Bose–Hubbard model on the anisotropic triangular lattice at filling 1/2

Each site of the infinite anisotropic triangular lattice (parallel chains, joined by zigzag bonds) holds any number of bosons, n = b†b. A site has 2 chain bonds and 4 zigzag bonds.
H = −Σ_chain K_ij − ½ Σ_zigzag K_ij + Σ u_i, with K_ij = b_i†b_j + h.c. and u = 15n(n − 1).
Bound e, the lowest energy per site at mean density ⟨n⟩ = 1/2.

Bounds and percentage ranges are rounded outwards (lower ends down, upper ends up). Gaps and other percentages come from the printed numbers.

Anderson's bound writes H as a sum of overlapping cluster Hamiltonians h, each at least its lowest level. Single bonds need no chemical potential here. Each h conserves N = Σ n, so small N can be diagonalized (levels at or near the minimum are rounded down, to certified floors). For the tail of large N, h is bounded by a sum of one-site floors, since ±K_ij ≤ n_i + n_j.
A chain bond has h = −K₁₂ + ¼(u₁ + u₂). On |1, 1⟩, |2, 0⟩ (symmetrized) it is [0, −2; −2, 15/2]. For N = 0…2 the lowest levels are 0, −1.0001, −0.5. For whole n the floor is 3.75n² − 4.75n ≥ 5n − 6 on each end, so h ≥ 5N − 12, which is at least 3 from N = 3 on.
A zigzag bond has 1/2 times the h of a chain bond.
So e ≥ −1.0001 + 2 × (−0.5001) ≥ −2.001.

For the star of bonds around a site, let h be 0.51u + 0.36n at the centre, plus the mean of 0.24u + 0.17n − K over its 2 chain neighbours, plus the mean of 0.25u + 0.14n − K over its 4 zigzag neighbours. For N = 0…8 the lowest levels are 0, −0.665, −0.894, −0.989, −0.989, −0.894, −0.666, 0.009, 1.705. For whole n the floor is 7.65n² − 9.29n ≥ 2n − 3.64 on the centre, 1.8n² − 2.215n ≥ 2n − 2.415 on each of 2 tips and 0.9375n² − 1.1525n ≥ 2n − 2.555 on each of 4 tips, so h ≥ 2N − 18.69, which is at least −0.69 from N = 9 on. The stars add up to H with u replaced by u + 0.67n, so e ≥ −0.335 − 0.989 ≥ −1.324.

Trial states bound e from above. The best Gutzwiller product of one-site states that was found has probabilities P(0), P(1), … ≈ 0.505, 0.490, 0.005, <0.001, … with |⟨b⟩| = 0.57. From its unrounded amplitudes, on-site energy 0.1407 and hopping −1.2796 give e ≤ −1.138. Products of clusters of 2 sites, holding 1/2 of the chain bonds, give −1.159. Those of 3 sites, holding 2/3 of the chain bonds, give −1.166. Those of 4 sites, holding 3/4 of the chain bonds, give −1.169.

In the table, a cluster's bonds first have equal weights within a class, each with its share of its ends. Then each u, n and bond gets its own weight. The chemical potential is optimized for every entry. Sectors up to the listed N are certified one by one, on symmetric states, which hold the lowest level by Perron–Frobenius. A star's rim is the bonds among its tips. Gaps from the reweighted bounds to −1.169 are relative to T = 1.31, the size of the hopping energy in the cluster product.
clusters | sites | N ≤ | states in the largest sector | e ≥ (equal) | e ≥ (reweighted) | gap | seconds
bonds | 2, 2 | 24 | 13 | −2.001 | −2.001 | 64% | 0.1
triangles | 3 | 5 | 12 | −1.505 | −1.504 | 26% | 0.04
two triangles on one bond | 4, 4 | 6 | 44 | −1.514 | −1.501 | 25% | 0.1
stars | 7 | 10 | 594 | −1.325 | −1.324 | 12% | 0.2
stars with their rims | 7 | 10 | 2114 | −1.345 | −1.321 | 12% | 0.4

Once averaged over the lattice's symmetries, a state has the same ⟨n⟩, ⟨u⟩ and ⟨K⟩ throughout each class, and reweighting exploits that. The optimum of the equally weighted stars with their rims has these uncertified averages:
part | averages | its best share of the class's u or K
α: 1 site of degree 6 | ⟨n⟩ = 0.50, ⟨u⟩ = 0.132 | 0.47
β: 2 sites of degree 3 | ⟨n⟩ = 0.50, ⟨u⟩ = 0.126 | 0.22
γ: 4 sites of degree 3 | ⟨n⟩ = 0.50, ⟨u⟩ = 0.124 | 0.31
2 chain bonds α–β | ⟨K⟩ = 0.75 | 0.87
4 zigzag bonds α–γ | ⟨K⟩ = 0.67 | 0.96
4 zigzag bonds β–γ | ⟨K⟩ = 0.70 | 0.04
2 chain bonds γ–γ | ⟨K⟩ = 0.82 | 0.13
After reweighting, ⟨u⟩ = 0.133 on sites, ⟨K⟩ = 0.76 on chain bonds and ⟨K⟩ = 0.70 on zigzag bonds. Leaving the weights of n, of u or of the bonds unoptimized gives −1.325, −1.335 or −1.345. With all weights free, also making equivalent sites agree on every P(n) up to n = 4 adds nothing visible. At the reweighted optimum (−1.321) the 7-site cluster has N = 3 and 4 with weights 0.50 and 0.50, and P(n) ≈ 0.505, 0.491, 0.004, <0.001, … on a site of degree 6, against 0.505, 0.491, 0.004, <0.001, … in the cluster product. Thus −1.321 ≤ e ≤ −1.169, and the Gutzwiller bound is too high by 2.3% to 14% of T.

With the hopping scaled by s, using reweighted stars with their rims:
s | e ≥ | Gutzwiller e ≤ | its largest |⟨b⟩|
1/4 | −0.303 | −0.258 | 0.52
1/2 | −0.625 | −0.534 | 0.53
3/4 | −0.965 | −0.827 | 0.55
5/4 | −1.691 | −1.467 | 0.58
3/2 | −2.075 | −1.812 | 0.59
2 | −2.876 | −2.545 | 0.62
As e is concave in s, the true hopping energy at s = 1 is at least (−2.876 + 1.169)/1 = −1.707 and at most (−1.169 + 0.303)/0.75 < −1.154.